Certifying the spin gap of a 12-site piece of the square lattice in the Hubbard model

The sites, with one orbital each, lie on a square grid:

         1
 2   3   4   5   6
 7   8   9  10  11
        12

The 15 nearest-neighbour bonds are 2–3–4–5–6, 7–8–9–10–11, 1–4, 2–7, 3–8, 4–9, 5–10, 6–11 and 9–12. The Hamiltonian is H = −Σ tᵢⱼhᵢⱼ + U Σ nᵢ↑nᵢ↓, where hᵢⱼ = Σσ (c†ᵢσ cⱼσ + h.c.) hops along a bond. The hopping tᵢⱼ is 0.5 on 2–3, 5–6, 7–8 and 10–11, and 1 on the other bonds, with U = 4.

For 10 electrons in this finite lattice model, E(S) is the lowest energy with total spin S. Which spin lies lowest, and by how much?

Bounds are rounded outwards (lower ones down, upper ones up). Gaps and ratios come from the rounded numbers.

The one-electron levels are ±2.680, ±1.500, ±1.098, ±1.026, ±0.500 and ±0.249, so 10 free electrons close a shell below a gap of 0.251. Site by site, the frontier orbitals are (0, 0.35, −0.35, 0, 0.35, −0.35, 0.35, −0.35, 0, 0.35, −0.35, 0) at −0.500 and (0.49, 0.19, −0.29, 0.12, −0.29, 0.19, 0.19, −0.29, 0.12, −0.29, 0.19, 0.49) at −0.249. The table has the first four of the six possible spins.

S | multiplets | free electrons | E(S) ≤ (Lanczos vector)
0 | 169,884 | −13.61 | −8.334
1 | 283,140 | −13.36 | −8.247
2 | 141,570 | −12.08 | −7.780
3 | 30,030 | −10.48 | −7.051

The trial states suggest Δ = E(1) − E(0) ≈ 0.087, but a positive lower bound on Δ needs a lower bound on E(1) above −8.334. We minimize ⟨H⟩ over moments for which ⟨A†B⟩ is a positive semidefinite matrix, and verify the dual solution in interval arithmetic. The sector enters as ⟨A†Z⟩ = 0 for Z = Σnᵢ − 10 and the total Sᶻ − S and S⁺, which annihilate a multiplet's top state. Moments are averaged over the four permutations of the sites that preserve H. Rung 0 draws A and B from 1, cᵢσ, nᵢ, nᵢ↑nᵢ↓, cᵢ↑cᵢ↓ and the spins Sᵢ, and each later rung adds a family, all together with adjoints, spin-rotated images and i ↔ j.

rung | added | moments | seconds | E(0) ≥ | E(1) ≥ | Δ ≥ | Δ ≤
0 | – | 154 and 274 | 0.2 | −13.607 | −13.356 | −5.022 | 5.360
1 | nᵢ↓cᵢ↑ on the 12 sites | 212 and 390 | 0.3 | −9.794 | −9.623 | −1.289 | 1.547
2 | Sᶻᵢcⱼ↑ + S⁻ᵢcⱼ↓ on the 15 bonds | 478 and 944 | 1.5 | −8.928 | −8.818 | −0.484 | 0.681
3 | Sᶻᵢcₖ↑ + S⁻ᵢcₖ↓ on the 20 pairs i, k two bonds apart | 1089 and 2292 | 11 | −8.740 | −8.661 | −0.327 | 0.493
4 | c†ᵢσ cⱼσ′ and cᵢσ cⱼσ′ on the 15 bonds | 1361 and 2992 | 21 | −8.734 | −8.651 | −0.317 | 0.487
5 | nᵢcⱼ↑ on the 15 bonds | 1952 and 4219 | 50 | −8.684 | −8.584 | −0.250 | 0.437

No rung proves Δ > 0: the last leaves 0.337 between the bounds on E(1), which is 3.9 times the expected gap. The differences of each rung's two lower bounds, 0.171, 0.110, 0.079, 0.083 and 0.100 from rung 1 on, are only estimates. At rung 2, a rotation-invariant mixture with only ⟨S²⟩ ≥ 2 has 478 moments and gives E(1) ≥ −8.928, a loss of 0.110. Keeping Sᶻ = 1 but dropping the condition on S⁺ gives −8.818, with no loss at these digits.

Some uncertified moments at rung 5, beside the symmetry-averaged trial states', are:

moment | S = 0, optimum | S = 0, trial | S = 1, optimum | S = 1, trial
⟨Sᶻ₁⟩ | 0.000 | 0.000 | 0.198 | 0.171
⟨Sᶻ₂⟩ | 0.000 | 0.000 | 0.059 | 0.054
⟨Sᶻ₃⟩ | 0.000 | 0.000 | 0.096 | 0.128
⟨Sᶻ₄⟩ | 0.000 | 0.000 | −0.006 | −0.034
⟨h₁₄⟩ | 1.060 | 1.125 | 1.014 | 1.079
⟨h₂₃⟩ | 0.393 | 0.305 | 0.438 | 0.391
⟨h₂₇⟩ | 1.290 | 1.337 | 1.260 | 1.316
⟨h₃₄⟩ | 0.805 | 0.748 | 0.821 | 0.820
⟨h₃₈⟩ | 1.000 | 1.063 | 0.946 | 0.922
⟨h₄₉⟩ | 0.506 | 0.493 | 0.499 | 0.381
electrons per orbital at −1.026 | 1.613 | 1.607 | 1.592 | 1.692
electrons per orbital at −0.500 | 1.315 | 1.661 | 1.085 | 0.956
electrons per orbital at −0.249 | 0.723 | 0.272 | 0.886 | 0.939
electrons per orbital at 0.249 | 0.256 | 0.246 | 0.372 | 0.261

For other values of U the first rungs give these lower bounds on Δ.

U | E(0) ≤ | E(1) ≤ | difference | rung 1 | rung 2 | rung 3
−8 | −43.638 | −38.508 | 5.130 | 3.098 | 3.525 | 3.719
−2 | −18.958 | −18.145 | 0.813 | 0.170 | 0.363 | 0.447
1 | −11.702 | −11.557 | 0.145 | −0.077 | 0.053 | 0.087
2 | −10.244 | −10.145 | 0.099 | −0.544 | −0.169 | −0.079
8 | −6.600 | −6.508 | 0.092 | −1.940 | −0.719 | −0.526
16 | −5.472 | −5.434 | 0.038 | −2.273 | −0.861 | −0.652